Slowest relaxation of a stirred mixture of 4 species

N particles react by
2A ⇌ 2B, k = 2 forward, 8 back
A + B ⇌ 2B, k = 3 forward, 6 back
A + B ⇌ B + C, k = 2 forward, 4 back
A + B ⇌ 2D, k = 3 forward, 6 back
A + C ⇌ C + D, k = 1 forward, 2 back
B + C ⇌ C + D, k = 2 forward, 2 back
B + D ⇌ C + D, k = 3 forward, 3 back
at rates k·nn′/N, or k·n(n − 1)/N for like reactants. Bound the master equation's least nonzero decay rate Δ, over all compositions, as N → ∞.

All bounds are rounded outwards (lower ones down, upper ones up). The percentage width comes from the printed bounds.

Write dp/dt = −Hp/N. Detailed balance holds at A:B:C:D = 2:1:1:1, so H is similar to a sum of positive terms hᵢⱼ, one for each pair of particles. Two particles: H = [[4,0,0,−16,0,0,0,0], [0,8,0,−12,−4,0,0,−12], [0,0,1,0,0,0,−2,0], [−4,−3,0,28,0,0,0,0], [0,−2,0,0,6,0,−2,0], [0,0,0,0,0,3,−3,0], [0,0,−1,0,−2,−3,7,0], [0,−3,0,0,0,0,0,12]] on AA,AB,AC,BB,BC,BD,CD,DD; and H = 0 on any other pair. So a pair term has norm at most 31.941.

Upper bounds. The fractions obey a′ = −4a² − 8ab − ac + 22b² + 4bc + 2cd + 6d², b′ = 4a² − 22b² − 2bc − 3bd + 5cd + 6d², c′ = 2ab − 4bc + 3bd − 3cd, d′ = 6ab + ac + 2bc − 4cd − 12d². Near an equilibrium, linear observables are eigenfunctions up to an error of order 1/√N, so each nonzero eigenvalue x of the linearized dynamics is at least Δ. Among the species present, its matrix is minus the Jacobian. For absent species it is instead minus the rate matrix of one such particle in that background, which counts as lost when a reaction leaves two of them. For example, by composition A:B:C:D,
0:0:1:0 has [[1,0,0,−2], [0,6,0,−2], [0,0,0,0], [−1,−2,0,7]], x(x³ − 14x² + 49x − 26) = 0, so Δ ≤ 0.6435.
2:1:1:1 has [[25,−32,−4,−14], [−16,49,−3,−14], [−2,−3,7,0], [−7,−14,0,28]]/5, x(25x³ − 545x² + 3188x − 3990) = 0, so Δ ≤ 1.715.

Lower bounds. H² sums products of pair terms that coincide (≥ 0), share one particle (T) or are disjoint (R ≥ 0). If T + tR ≥ κH for n particles and some fixed t, averaging over the n-subsets of N particles gives T + tR(n − 3)/(N − 3) ≥ κH(N − 2)/(n − 2). For large N the left side is at most H², so Δ ≥ κ/(n − 2).

Lower bounds on Δ as n grows. Knabe's version uses only the n-particle gap ε and the pair term's norm, and the other columns are κ/(n − 2):
n | largest matrix | gap ε of H ≥ | Knabe (ε − 31.941)/(n − 2) | t = 0 | t = 1 | t = 100 | seconds
3 | 19 | 1.25 | none | fails (≈ −6.2) | fails (≈ −6.2) | fails (≈ −6.2) | 0.02
4 | 34 | 1.859 | none | fails (≈ −3.3) | fails (≈ −1.7) | fails (≈ −0.10) | 0.03
5 | 55 | 2.47 | none | fails (≈ −1.7) | fails (≈ −0.56) | 0.558 | 0.04
7 | 119 | 3.754 | none | fails (≈ −0.35) | 0.235 | 0.633 | 0.07
10 | 285 | 5.699 | none | 0.0300 | 0.494 | 0.6394 | 0.6

So 0.6394 ≤ Δ ≤ 0.6435, a width of 0.64% of the upper bound. A worst state (uncertified) at n = 10, t = 100 has mean composition 9:<1:90:1%, against 0:0:100:0% for the best equilibrium above.